Boundary terms in a cluster bound for the Hubbard model on the chain at n = 1/3

Spin-½ electrons move on an infinite one-dimensional lattice. The bonds are j–(j+1). Each site has two bonds.

  H = −Σ_bonds t T_ij + Σ_sites U d_i,

with T_ij = Σ_σ (c†_iσ c_jσ + h.c.), n_i = n_i↑ + n_i↓ and d_i = n_i↑ n_i↓. Here t = 1 and U = 6. There are n = 1/3 electrons per site, and e is the ground-state energy per site.

Take 6 consecutive sites, numbered 1 to 6. Which equalities between the means of equivalent operators raise its lower bound on e most, starting from equal weights?

Bounds are rounded outwards (lower ones down, upper ones up). Gaps and percentages come from the printed numbers.

Averaging a ground state over the lattice's symmetries keeps its energy and gives equivalent terms equal means. So if a cluster operator h has the same total coefficient, for each type of term, as one cell of H − μ Σ n_i, then e − (1/3)μ = ⟨h⟩, which is at least the lowest level λ of h over all sectors of particle number and Sᶻ. Each bound has its own best μ, and a cluster's means refer to a mixture of the lowest states of h with the right density. The cluster has the bonds 12 23 34 45 56. Equal weights give
  h = −0.2(T_12 + T_23 + T_34 + T_45 + T_56) + (d_1 + d_2 + d_3 + d_4 + d_5 + d_6) − μ[(1/6)(n_1 + n_2 + n_3 + n_4 + n_5 + n_6)],
and e ≥ −0.6407 at μ ≈ −0.93. The largest sector has 400 states. Some of the means that should agree are (uncertified)
  T_12 0.547, T_23 0.769, T_34 0.697;
  n_1 0.184, n_2 0.413, n_3 0.403.

Upper bounds come from trial states. Uncorrelated sites, filled at random so as to minimize just the on-site terms, have energy 0. A Hartree–Fock state (local spins up to 0.17, a net spin of 0.17 per site) gives e ≤ −0.5513. Matrix-product states of bond dimension 16, 40 and 100 give e ≤ −0.5749, −0.5757 and −0.5759. A gap is the distance from a lower bound to −0.5759, relative to the energy 0.5759 gained over the uncorrelated sites.

If operators F and G are equivalent in the lattice, a multiple of F − G may be added to h, and the best one forces ⟨F⟩ = ⟨G⟩. Below, operators are averaged over the permutations generated by (1 6)(2 5)(3 4). We write X_ij = Σ_σ (c†_iσ c_jσ + h.c.) n_i,−σ, Y_ij = Σ_σ (c†_iσ c_jσ + h.c.)(n_i,−σ − n_j,−σ)² and R_kij = c†_k↑ c†_k↓ (c_i↓ c_j↑ + c_j↓ c_i↑) + h.c. For the five types of operator whose means disagree most, among simple ones on up to three orbitals, imposing just the most violated relation gives
  n_2 − n_1, with mean 0.229: e ≥ −0.6183;
  T_23 − T_12, with mean 0.222: e ≥ −0.6309;
  n_3 T_45 − n_1 T_23, with mean 0.201: e ≥ −0.6179;
  n_2 T_45 − n_1 T_34, with mean 0.195: e ≥ −0.6223;
  Y_34 − Y_12, with mean 0.152: e ≥ −0.6269.
Each step below makes such trials and keeps the best, reoptimizing all coefficients.
step | F | G | ⟨F⟩, ⟨G⟩ before | both after | lower bound | its rise as a share of the starting gap
1 | n_3 T_45 | n_1 T_23 | 0.232, 0.031 | 0.093 | −0.6179 | 35%
2 | n_2 T_35 | n_3 T_46 | 0.184, 0.081 | 0.127 | −0.6090 | 14%
3 | T_24 | T_13 | 0.613, 0.552 | 0.568 | −0.6069 | 3.2%
4 | X_35 | X_13 | 0.055, 0.034 | 0.044 | −0.6057 | 1.9%
5 | R_235 | R_346 | 0.051, 0.042 | 0.047 | −0.6055 | 0.3%
6 | n_3 | n_1 | 0.337, 0.330 | 0.332 | −0.6054 | 0.2%
7 | n_2 n_5 | n_1 n_4 | 0.098, 0.091 | 0.093 | −0.6053 | 0.2%

Steps 1, 2, 3, 4, 5 and 7 bring in operators that h did not contain. Rounded to three decimals, the final certificate, at μ = −1.296, adds to h
  0.195(n_3 T_45 − n_1 T_23) + 0.122(n_2 T_35 − n_3 T_46) + 0.01(T_24 − T_13) + 0.166(X_35 − X_13) + 0.08(R_235 − R_346) + 0.038(n_3 − n_1) + 0.034(n_2 n_5 − n_1 n_4).
With 0, 1, 2, … electrons the lowest levels are about 0.00, −0.135, −0.173, −0.164, −0.08, 0.25, 0.74, 1.69, 2.72, 3.94, 5.23, 6.83, 8.59. The proved minimum gives e ≥ −0.1733 − 1.296 × 1/3 = −0.6053.

Optimizing the weights of H's terms imposes 6 relations and gives −0.6053. Whole families, with S_i the spin at i, P_ij = c†_i↑ c†_i↓ c_j↓ c_j↑ + h.c. and S_ij = ½ c†_i σ c_j + h.c. (σ being the Pauli matrices), add next to nothing to that. The trials were of T_ij, n_i n_j, S_i·S_j, X_ij, Y_ij, n_k T_ij, S_k·S_ij, R_kij, P_ij, n_i d_j, d_i d_j, d_k T_ij, n_k n_i n_j, n_k S_i·S_j and d_k S_i·S_j, alone and in combination.

The gap 0.0294 of the best bound splits among the terms of H by the difference of their uncertified means:
term | coefficient per site | mean in the bound | in the best trial state | part of the gap
d_i | 6 | 0.00339 | 0.00320 | −0.001
T_ij | −1 | 0.62557 | 0.59510 | 0.030

Result: −0.6053 ≤ e ≤ −0.5759, a gap of 5.1%. The lower bound comes from step 7, as worked above. The best mean-field energy found, −0.5513, is too high by 0.0246 to 0.0540.